When does a Dirac level dive? Critical couplings of a Coulomb field with a cubic cap

In the continuum in three dimensions (ħ = c = 1, unit mass), the radial Dirac equations are G′ + κG/r = (1 + E − V)F and F′ − κF/r = (1 − E + V)G. Here V = −ζf, with f = (4 − r³/64)/12 for r < 4 and 1/r beyond. For κ = −1, 1 and −2, bound the ζ at which the lowest level reaches the lower continuum, E = −1. Errors are relative to that ζ.

Bounds are rounded outwards (lower ones down, upper ones up). Errors come from the printed numbers.

At E = −1, eliminating F leaves the form ∫[(G′ + κG/r)²/(ζf) + (2 − ζf)G²] dr, which is positive until the level dives. Completing the square with any y(r) gives ζ ≥ inf L, where L = (2 + y′ − 2κy/r)/((1 + y²)f). Setting the form to zero for a trial G, with averages in G², gives ζ ≤ (1 + √(1 + PK))/P, with P = ⟨f⟩ and K = ⟨(G′/G + κ/r)²/f⟩. From a simple start, and with coefficients from convex optimization, each step adds the term that does best and can be rounded and proved in interval arithmetic, with near ties going to the shorter formula. A few of the others, picked by rank, are compared with it, using unrounded and uncertified optima. The tables give L at a few radii, the lower bound's error, and the time to round and prove it. Errors are measured from the middle of a validated node count's interval.

Take κ = −1.
1. With y = 0.2, L = (2 + 0.4/r)/(1.04f) ≥ 6.55, tightest at r ≈ 2.0.
2. Adding r/√(100 + r²) removes 70% of the error. That gain would be 94% as large with r/(100 + r²) and 41% with r e^(−2r). The constant drops out. With y = 1.3r/√(100 + r²), y′ + 2y/r = 2.6(150 + r²)/(100 + r²)^(3/2) and L ≥ 6.88, tightest at r ≈ 2.4.
3. Adding r/(25 + r²) removes 82% of the error. That gain would be 90% as large with r/√(25 + r²) and under 1% with a constant. With y = 2.63r/√(100 + r²) − 3.8r/(25 + r²), y′ + 2y/r = 5.26(150 + r²)/(100 + r²)^(3/2) − 3.8(75 + r²)/(25 + r²)² and L ≥ 6.997, tightest at r ≈ 0.51 and 2.6.
A node count gives 7.02272 < ζ < 7.02273.
step | L(0.4) | L(1.2) | L(2) | L(3) | L(4) | error | time
1 | 8.66 | 6.78 | 6.55 | 6.88 | 8.08 | 6.7% | 10 ms
2 | 7.15 | 7.04 | 6.91 | 6.96 | 7.61 | 2.0% | 50 ms
3 | 6.998 | 7.002 | 7.003 | 7.007 | 7.294 | 0.37% | 0.1 s
G = r e^(−0.72r) has P ≈ 0.310670 and K = ⟨0.72²/f⟩ ≈ 1.69971, so ζ ≤ 7.20 (2.5%). G = r e^(−0.15r²) has P ≈ 0.315655 and K = ⟨(0.3r)²/f⟩ ≈ 1.52596, so ζ ≤ 7.0243 (0.022%).

Take κ = 1.
1. With y = −0.2, L = (2 + 0.4/r)/(1.04f) ≥ 6.55, tightest at r ≈ 2.0.
2. Adding ln(1 + 5r) removes 90% of the error. That gain would be 98% as large with 1/(2 + r). With y = −2.4 + 0.868 ln(1 + 5r), y′ − 2y/r = 4.8/r + 4.34/(1 + 5r) − 1.736 ln(1 + 5r)/r and L ≥ 7.59, tightest at r ≈ 1.5 and 3.1.
3. Adding r e^(−5r) removes 46% of the error. That gain would be 70% as large with r/√(0.04 + r²). With y = −2.54 + 0.9186 ln(1 + 5r) − 17r e^(−5r), y′ − 2y/r = 5.08/r + 0.9186(5/(1 + 5r) − 2 ln(1 + 5r)/r) + (17 + 85r)e^(−5r) and L ≥ 7.644, tightest at r ≈ 1.6 and 3.2.
A node count gives 7.70641 < ζ < 7.70642.
step | L(0.6) | L(1.5) | L(2.4) | L(3.3) | L(5) | error | time
1 | 7.70 | 6.63 | 6.61 | 7.12 | 10.00 | 15% | 9 ms
2 | 8.73 | 7.60 | 7.63 | 7.61 | 8.43 | 1.5% | 60 ms
3 | 7.785 | 7.647 | 7.692 | 7.646 | 8.279 | 0.81% | 0.2 s
G = r² e^(−0.94r) has P ≈ 0.297549 and K = ⟨(3/r − 0.94)²/f⟩ ≈ 2.70293, so ζ ≤ 7.88 (2.3%). G = r² e^(−0.17r²) has P ≈ 0.304194 and K = ⟨(3/r − 0.34r)²/f⟩ ≈ 2.66115, so ζ ≤ 7.7095 (0.040%).

Take κ = −2.
1. With y = 0.3, L = (2 + 1.2/r)/(1.09f) ≥ 7.26, tightest at r ≈ 2.5.
2. Adding r e^(−r) removes 67% of the error. That gain would be about as large with r/√(100 + r²). With y = 0.6 − 1.22r e^(−r), y′ + 4y/r = 2.4/r + 1.22(r − 5)e^(−r) and L ≥ 7.64, tightest at r ≈ 1.1 and 3.0.
3. Adding r e^(−0.5r) removes 32% of the error. That gain would be 67% as large with r/√(100 + r²). With y = 1 − r e^(−r) − 0.6r e^(−0.5r), y′ + 4y/r = 4/r + (r − 5)e^(−r) + (0.3r − 3)e^(−0.5r) and L ≥ 7.7, tightest at r ≈ 1.5 and 3.1.
A node count gives 7.82854 < ζ < 7.82855.
step | L(0.9) | L(1.7) | L(2.5) | L(3.4) | L(5) | error | time
1 | 9.20 | 7.59 | 7.27 | 7.65 | 10.28 | 7.3% | 10 ms
2 | 7.74 | 7.80 | 7.71 | 7.72 | 9.45 | 2.4% | 60 ms
3 | 8.43 | 7.72 | 7.75 | 7.74 | 8.81 | 1.6% | 0.1 s
G = r² e^(−0.97r) has P ≈ 0.300192 and K = ⟨0.97²/f⟩ ≈ 3.20594, so ζ ≤ 8.00 (2.2%). G = r² e^(−0.18r²) has P ≈ 0.306475 and K = ⟨(0.36r)²/f⟩ ≈ 3.13388, so ζ ≤ 7.8316 (0.039%).

The local and trial bounds alone prove that κ = −1 dives before κ = 1, and fail to prove that κ = 1 dives before κ = −2.